Levels of the one-dimensional well sech²(x) − 0.25 sech⁶(x), from integrals of the potential

On the whole line, H = −d²/dx² − g v(x), with v = sech²(x) − 0.25 sech⁶(x). Write its levels as −κ², with κ₁ > κ₂ > …. Bound κ₁ for g = 0.25, 0.8, 2.1, 4, 8 and 20, using only integrals of v and its derivatives. Relative errors are in brackets.

Bounds are rounded outwards (lower ones down, upper ones up). Percentages come from the printed numbers.

The Faddeev–Zakharov trace identities say that Σκ = I₁ + m₀, Σκ³ = I₃ − 3m₂, Σκ⁵ = I₅ + 5m₄ and Σκ⁷ = I₇ − 7m₆. The I are the Korteweg–de Vries integrals below, and mₙ = −∫₀^∞ kⁿ ln|t(k)| dk/π, where t is the transmission amplitude. Since |t| ≤ 1, the mₙ are moments of a positive measure, and dropping them gives bounds that alternate in direction.

Here v′ = (3 sech⁴(x)/2 − 2) tanh(x) sech²(x) and v″ = (−2 + 6 tanh²(x) + 3 sech⁴(x)/2 − 21 sech⁴(x) tanh²(x)/2) sech²(x). Over the whole line, and enclosed in interval arithmetic,
∫v = 26/15 ≈ 1.733333
∫v² = 3196/3465 ≈ 0.9223665
∫v³ = 440816/765765 ≈ 0.5756544
∫v⁴ = 127401056/334639305 ≈ 0.3807116
∫v′² = 2928/5005 ≈ 0.5850150
∫vv′² = 3566272/14549535 ≈ 0.24511244
∫v″² = 6464/5005 ≈ 1.2915085

I₁ = (1/4)∫gv ≈ 0.4333333g
I₃ = (3/16)∫g²v² ≈ 0.1729437g²
I₅ = (5/32)∫(g³v³ − g²v′²/2) ≈ 0.08994600g³ − 0.04570430g²
I₇ = (35/256)∫(g⁴v⁴ − 2g³vv′² + g²v″²/5) ≈ 0.05205041g⁴ − 0.06702293g³ + 0.03531469g²

For g ≤ 2.1 there is exactly one level: I₁ > 0 requires one, a wall at x = 0 removes at most one, and a validated node count finds none on either side of it. So κ₁ lies above I₁ and I₅^(1/5) (if I₅ > 0), and below I₃^(1/3) and I₇^(1/7). Cauchy–Schwarz does better: m₂² ≤ m₀m₄ raises the lower bound, and m₄² ≤ m₂m₆ lowers the upper one. Errors are measured from the middle of the node count's interval.
- g = 0.25: the four integrals are about 0.108333, 0.0108090, −0.00145111 and 0.00136326. So κ₁ is above 0.108 (40%), and below 0.222 (22%) and 0.390 (115%). Cauchy–Schwarz leaves 0.134 (26%) to 0.206 (14%), and node counting gives 0.1814 < κ₁ < 0.1815.
- g = 0.8: the four integrals are about 0.346667, 0.110684, 0.0168016 and 0.00960551. So κ₁ is above 0.346 (25%) and 0.441 (4.7%), and below 0.481 (4.0%) and 0.515 (11%). Cauchy–Schwarz leaves 0.451 (2.5%) to 0.4700 (1.6%), and node counting gives 0.46261 < κ₁ < 0.46262.
- g = 2.1: the four integrals are about 0.910000, 0.762682, 0.631434 and 0.547320. So κ₁ is above 0.9100 (0.35%) and 0.9121 (0.12%), and below 0.91366 (0.048%) and 0.9175 (0.47%). Cauchy–Schwarz leaves 0.91258 (0.071%) to 0.91333 (0.011%), and node counting gives 0.913225 < κ₁ < 0.913226.

With any number of levels, κ₁³ ≤ I₃, κ₁⁷ ≤ I₇ and κ₁² ≥ I₅/I₃. If κ₁³ has to exceed I₃/2, then κ₁⁵ + (I₃ − κ₁³)^(5/3) ≥ I₅ is stronger.
- g = 4: the four integrals are about 1.73333, 2.76710, 5.02528 and 9.60047. So κ₁ is below 1.404 (1.7%) and 1.38143 (0.064%), and above 1.347 (2.4%) and 1.3789 (0.12%). As I₁ exceeds the best upper bound, there are at least two levels. Node counting gives 1.380541 < κ₁ < 1.380542, and numerically κ ≈ 1.381 and 0.4862, whose cubes make up 99% of I₃.
- g = 8: the four integrals are about 3.46667, 11.0684, 43.1273 and 181.143. So κ₁ is below 2.23 (6.5%) and 2.1018 (0.34%), and above 1.97 (5.9%) and 2.09377 (0.039%). As I₁ exceeds the best upper bound, there are at least two levels. Node counting gives 2.094592 < κ₁ < 2.094593, and numerically κ ≈ 2.0946, 1.2297 and 0.23001, whose cubes make up 99.9% of I₃.
- g = 20: the four integrals are about 8.66667, 69.1775, 701.286 and 7806.01. So κ₁ is below 4.11 (17%) and 3.599 (2.2%), and above 3.18 (9.7%). As I₁ exceeds twice the best upper bound, there are at least three levels. Node counting gives 3.5213 < κ₁ < 3.5214, and numerically κ ≈ 3.5214, 2.6980, 1.7535 and 0.77920, whose cubes make up 99.99% of I₃.